A random-field ferromagnet on the honeycomb lattice, repeating every 32 sites

The infinite honeycomb lattice consists of the integer points (x, y) with x − y not divisible by 3, with metric R² = x² + xy + y². Spins σ = ±1 have H = −Σ J σσ′ − Σ η σ, with bonds on the pairs at R² = 1. The couplings have periods (4,4) and (−4,8). A cell's sites are a (1,0), b (0,1), c (2,1), d (0,2), e (1,2), f (3,2), g (−1,3), h (1,3), i (2,3), j (4,3), k (−1,4), l (0,4), m (2,4), n (3,4), o (−2,5), p (0,5), q (1,5), r (3,5), s (−2,6), t (−1,6), u (1,6), v (2,6), w (−3,7), x (−1,7), y (0,7), z (2,7), A (−2,8), B (0,8), C (1,8), D (−1,9), F (1,9), G (0,10). Two letters name a bond, which may cross into the next cell. Unless listed, J = 1 and η = 0.

Sample 1: η = −1 on b, v; η = 1 on j, l, p, z; η = −2 on t, x, D; η = 2 on n; η = −3 on a, c, h, o; η = 3 on q, r.
Sample 2: η = −1 on p, t, A; η = 1 on g, s, w, B; η = −2 on b, h, j, F; η = 2 on a, q, x, z; η = −3 on f, k, m, v; η = 3 on o, r, u, G.
Sample 3: η = −1 on j, o, x, y, C, F; η = 1 on d, k, p, q, r, v, z; η = −2 on l, s, A, B, D, G; η = 2 on m, u; η = −3 on g; η = 3 on a, n, t.
Sample 4: η = −1 on c, n, v; η = 1 on f, l, r, t, u, C; η = 2 on d, h, y, B, F; η = −3 on e, i, j, k, o, p, s, w, G; η = 3 on a, m, q.

Bound each sample's ground-state energy per cell, E₀, over all configurations of the infinite lattice.

Per cell, E = −S + 2W, where S is the sum of the strengths |J| and |η|, and W is that sum over the broken (positive) terms. A path of bonds between opposite fields, written [a…b], must break a bond or an end's field. If such paths are weighted so that those through each term add to at most its strength, their total weight is at most W. Those tried here repeat no letter and have at most 6 terms.

Sample 1 has S = 80. Its shortest candidates have 3 terms ([br], [hl], [pt], [rv], [vz]), and the best weights give W ≥ 4. Breaking br, hl, pt, v in every cell (a single letter is a field) would pay for these, but gives [awj] no break. Allowing up to 4, 5 terms (15, 39 candidates) gives 6, 10.
The certificate puts weight 1 on [br], [hl], [rv], [qpt], [awjn], [himn], [jGFo], [oklp], [quyx], [zCBD]. So E₀ ≥ −80 + 2·10 = −60.
Setting σ = +1 only on j, m, n, q, r breaks br, im, jw, jG, pq, qu, rv, l, p, z, so W = 10 and E₀ = −60. The shortest paths proved 40% of W.

Sample 2 has S = 95. Its shortest candidates have 3 terms ([FG], [aA], [ab], [br], [fG], [gk], [jG], [jw], [ko], [mq], [oF], [pq], [rv], [st], [tx], [uv], [vz], [xA]), and the best weights give W ≥ 16. Breaking ab, br, fG, gk, jw, jG, ko, mq, oF, pq, rv, uv, vz, FG, t, A in every cell would pay for these, but gives [bdg] no break. Allowing up to 4, 5 terms (40, 86 candidates) gives 18, 20.
The certificate puts weight 1 on [ab], [aA], [br], [fG], [jG], [jw], [ko], [mq], [oF], [rv], [tx], [uv], [vz], [FG], [fDB], [kgz], [mnr], [pts], [gdeh], [hlpq]. So E₀ ≥ −95 + 2·20 = −55.
Setting σ = −1 only on f, h, i, j, k, l, m, n, p, t breaks eh, fD, fG, gk, jw, jG, ko, mq, nr, pq, st, tx, b, v, A, F, so W = 20 and E₀ = −55. The shortest paths proved 80% of W.

Sample 3 has S = 89. Its shortest candidates have 3 terms ([aA], [dg], [gk], [gz], [jn], [kl], [ko], [lp], [st], [tx], [uy], [zC]), and the best weights give W ≥ 9. Breaking aA, dg, jn, lp, st, tx, uy, k, z in every cell would pay for these, but gives [aws] no break. Allowing up to 4, 5 terms (35, 96 candidates) gives 11, 13.
The certificate puts weight 1 on [aA], [jn], [ko], [lp], [st], [tx], [uy], [zC], [aws], [gzv], [dehl], [gdbr], [mifD]. So E₀ ≥ −89 + 2·13 = −63.
Setting σ = +1 only on a, b, m, n, p, q, r, t, u, v breaks aw, aA, bd, im, jn, lp, st, tx, uy, vz, d, k, z, so W = 13 and E₀ = −63. The shortest paths proved 69% of W.

Sample 4 has S = 103. Its shortest candidates have 3 terms ([FG], [aw], [de], [eh], [fG], [fi], [hi], [im], [kl], [lp], [mn], [nr], [oF], [pq], [pt], [rv], [st], [uv]), and the best weights give W ≥ 13. Breaking aw, de, eh, hi, im, oF, pq, FG, f, l, n, t, v in every cell would pay for these, but gives [aAc] no break. Allowing up to 4, 5 terms (48, 116 candidates) gives 16, 18.
The certificate puts weight 1 on [aw], [de], [eh], [fi], [hi], [im], [lp], [mn], [oF], [pq], [st], [uv], [FG], [cDB], [dgk], [jnr], [aAce], [ptxy]. So E₀ ≥ −103 + 2·18 = −67.
Setting σ = +1 only on a, b, d, g, m, q, r, u, v, y, z, B, C, F breaks aw, aA, de, gk, im, mn, nr, oF, pq, xy, BD, FG, f, h, l, t, v, so W = 18 and E₀ = −67. The shortest paths proved 72% of W.

All this took 0.2 s, with the cell's paths already listed.